Boundary terms in a cluster bound for the extended Hubbard model on the Shastry–Sutherland lattice at n = 1

Spin-½ electrons move on an infinite two-dimensional lattice with sites A, B, C and D in each cell. Each cell's bonds, with the far end's cell offset in brackets, are of two types:
  α (sides): A–B, A–C, B–D, C–D, B–A(1,0), D–C(1,0), C–A(0,1), D–B(0,1), with t = 1
  β (dimers): A–D, B–C(1,−1), with t = 1.5
Each site has five bonds.

  H = Σ_bonds [−t T_ij + V q_i q_j] + Σ_sites (U/2) q_i²,

with T_ij = Σ_σ (c†_iσ c_jσ + h.c.) and q_i = n_i − 1. Here V = 0.5 and U = 5. There is n = 1 electron per site, and e is the ground-state energy per site.

Take the cluster A00 B00 C00 D00 B01, with sites numbered 1 to 5 in that order. Sites are named by position, so B10 is site B of cell (1,0). Which equalities between the means of equivalent operators raise its lower bound on e most, starting from equal weights?

Bounds are rounded outwards (lower ones down, upper ones up). Gaps and percentages come from the printed numbers.

Averaging a ground state over the lattice's symmetries keeps its energy and gives equivalent terms equal means. All sites are equivalent. So if a cluster operator h has the same total coefficient, for each type of term, as one cell of H − μ Σ q_i, then 4e = ⟨h⟩, which is at least the lowest level λ of h over all sectors of particle number and Sᶻ. Each bound has its own best μ, and a cluster's means refer to a mixture of the lowest states of h with the right density. The cluster has the bonds α 12 13 24 34 45, β 14. Equal weights give
  h = −1.6(T_12 + T_13 + T_24 + T_34 + T_45) − 3 T_14 + 2(q_1² + q_2² + q_3² + q_4² + q_5²) + 0.8(q_1 q_2 + q_1 q_3 + q_2 q_4 + q_3 q_4 + q_4 q_5) + q_1 q_4 − μ[0.8(q_1 + q_2 + q_3 + q_4 + q_5)],
and e ≥ −1.9018 at μ ≈ 0.00. The largest sector has 100 states. Some of the means that should agree are (uncertified)
  q_1² 0.448, q_2² 0.278, q_3² 0.278, q_4² 0.458, q_5² 0.087;
  T_12 0.753, T_13 0.753, T_24 0.704, T_34 0.704, T_45 0.618;
  q_1 q_2 −0.121, q_1 q_3 −0.121, q_2 q_4 −0.109, q_3 q_4 −0.109, q_4 q_5 −0.044;
  q_1 −0.192, q_2 0.201, q_3 0.201, q_4 −0.178, q_5 −0.033.

Upper bounds come from trial states. Uncorrelated sites, filled at random so as to minimize just the on-site terms, have energy 0. A Hartree–Fock state with no appreciable local spins and about equal densities on all sites gives e ≤ −1.0026. Separate strips holding 13/15 of the bonds, in matrix-product states of bond dimension 120, give e ≤ −1.0990. A gap is the distance from a lower bound to −1.0990, relative to the energy 1.0990 gained over the uncorrelated sites.

If operators F and G are equivalent in the lattice, a multiple of F − G may be added to h, and the best one forces ⟨F⟩ = ⟨G⟩. We write S_i for the spin at i, X_ij = Σ_σ (c†_iσ c_jσ + h.c.)(n_i,−σ − ½), Y_ij = Σ_σ (c†_iσ c_jσ + h.c.)(n_i,−σ − n_j,−σ)² and S_ij = ½ c†_i σ c_j + h.c. (σ being the Pauli matrices). For the five types of operator whose means disagree most, among simple ones on up to three orbitals, imposing just the most violated relation gives
  q_2 − q_1, with mean 0.393: e ≥ −1.8549;
  q_4² − q_5², with mean 0.371: e ≥ −1.8598;
  X_21 − X_45, with mean 0.262: e ≥ −1.8721;
  T_12 − T_45, with mean 0.135: e ≥ −1.9008;
  Y_12 − Y_45, with mean 0.131: e ≥ −1.9006.
Each step below makes such trials and keeps the best, reoptimizing all coefficients. An arrow is a translation, and ~ another symmetry.
step | F | G | their sites | ⟨F⟩, ⟨G⟩ before | both after | lower bound | its rise as a share of the starting gap
1 | q_2 | q_1 | B00 ~ A00 | 0.201, −0.192 | −0.092 | −1.8549 | 5.8%
2 | q_5 | q_2 | B01 → B00 | 0.234, −0.092 | 0.009 | −1.8374 | 2.2%
3 | q_4² | q_5² | D00 ~ B01 | 0.453, 0.161 | 0.377 | −1.7636 | 9.2%
4 | T_45 | T_34 | D00 B01 ~ C00 D00 | 1.294, 0.218 | 0.971 | −1.7270 | 4.6%
5 | T_12 | T_24 | A00 B00 ~ B00 D00 | 1.236, 0.280 | 0.684 | −1.6778 | 6.1%
6 | X_31 | X_45 | C00 A00 ~ D00 B01 | 0.165, −0.088 | −0.025 | −1.6493 | 3.6%
7 | q_5² | q_2² | B01 → B00 | 0.384, 0.242 | 0.357 | −1.6299 | 2.4%
8 | q_1 | q_4 | A00 ~ D00 | 0.023, −0.066 | −0.009 | −1.6227 | 0.9%
9 | S_1·S_23 | S_4·S_23 | A00 B00 C00 ~ D00 B00 C00 | −0.037, −0.124 | −0.087 | −1.6151 | 0.9%
10 | q_1² | q_3² | A00 ~ C00 | 0.370, 0.299 | 0.348 | −1.6099 | 0.6%
11 | S_1·S_34 | S_4·S_13 | A00 C00 D00 ~ D00 A00 C00 | −0.162, −0.219 | −0.190 | −1.6060 | 0.5%
12 | X_34 | X_31 | C00 D00 ~ C00 A00 | 0.064, −0.003 | 0.006 | −1.6030 | 0.4%
13 | T_45 | T_12 | D00 B01 ~ A00 B00 | 0.847, 0.743 | 0.778 | −1.5983 | 0.6%
14 | Y_12 | Y_45 | A00 B00 ~ D00 B01 | 0.550, 0.476 | 0.506 | −1.5939 | 0.5%
15 | q_3 | q_4 | C00 ~ D00 | 0.038, −0.009 | 0.000 | −1.5917 | 0.3%

At step 3 the largest mismatch, 0.733 between T_12 and T_24, would have gained 0.0008, against 0.0738 for the one kept. Steps 6, 9, 11, 12 and 14 bring in operators that h did not contain. Rounded to three decimals, the final certificate, at μ = 1.114, adds to h
  1.821(q_2 − q_1) + 1.069(q_5 − q_2) + 2.87(q_4² − q_5²) + 0.626(T_45 − T_34) + 0.417(T_12 − T_24) + 0.658(X_31 − X_45) + 0.918(q_5² − q_2²) + 0.559(q_1 − q_4) + 0.117(S_1·S_23 − S_4·S_23) + 0.82(q_1² − q_3²) + 0.43(S_1·S_34 − S_4·S_13) + 0.243(X_34 − X_31) + 0.869(T_45 − T_12) + 0.504(Y_12 − Y_45) + 0.359(q_3 − q_4).
With 0, 1, 2, … electrons the lowest levels are about 19.46, 5.79, −4.52, −5.96, −6.367, −6.367, −6.367, −5.41, −2.54, 1.91, 10.54. The proved minimum gives e ≥ −6.3671/4 ≥ −1.5918. A separate certificate, not shown, has less rounded coefficients, and its own minimum over all particle numbers gives −1.5917.

Optimizing the weights of H's terms imposes 16 relations and gives −1.6011. Whole families, with P_ij = c†_i↑ c†_i↓ c_j↓ c_j↑ + h.c. and R_kij = c†_k↑ c†_k↓ (c_i↓ c_j↑ + c_j↓ c_i↑) + h.c., add to that:
family | more relations | lower bound | share of that gap closed
+ X_ij | 11 | −1.5922 | 1.8%
+ Y_ij | 4 | −1.5938 | 1.5%
+ q_i q_j² | 11 | −1.5948 | 1.3%
+ q_i² q_j² | 4 | −1.5956 | 1.1%
+ P_ij | 4 | −1.5969 | 0.8%
+ S_k·S_ij | 8 | −1.6002 | 0.2%
+ q_k² S_i·S_j | 8 | −1.6006 | 0.1%
+ q_k S_i·S_j | 8 | −1.6007 | 0.1%
+ S_i·S_j | 4 | −1.6007 | 0.1%
+ the families on up to two orbitals together | 38 | −1.5795 | 4.3%
+ the families on up to three orbitals together | 88 | −1.5760 | 5.0%
The first eight families' largest mismatches at the optimized weights are X_31 0.019 against X_45 −0.040; Y_13 0.547 against Y_45 0.461; q_5 q_4² 0.012 against q_1 q_2² −0.009; q_1² q_3² 0.150 against q_4² q_5² 0.130; P_24 0.063 against P_45 0.031; S_1·S_23 −0.063 against S_4·S_23 −0.083; q_3² S_2·S_4 −0.051 against q_3² S_1·S_2 −0.057; q_4 S_2·S_3 −0.017 against q_1 S_2·S_3 −0.023.
The families q_k² T_ij, R_kij, q_k T_ij and q_k q_i q_j, with 26 relations in all, gain next to nothing alone and have no row. The last row took 3 s from a warm start, and the 15 chosen relations reach 95% of its gain over their starting point.

The gap 0.4770 of the best bound splits among the terms of H by the difference of their uncertified means:
term | coefficient per site | mean in the bound | in the best trial state | part of the gap
q_i² | 2.5 | 0.35597 | 0.29729 | −0.147
T_ij on α bonds | −2 | 0.77398 | 0.36666 | 0.815
q_i q_j on α bonds | 1 | −0.09211 | −0.02262 | 0.069
T_ij on β bonds | −0.75 | 1.06412 | 1.39656 | −0.249
q_i q_j on β bonds | 0.25 | −0.11078 | −0.15588 | −0.011

Result: −1.5760 ≤ e ≤ −1.0990, a gap of 43%. The lower bound comes from adding the families on up to three orbitals together, by a separate certificate that is not shown. The best mean-field energy found, −1.0026, is too high by 0.0964 to 0.5734.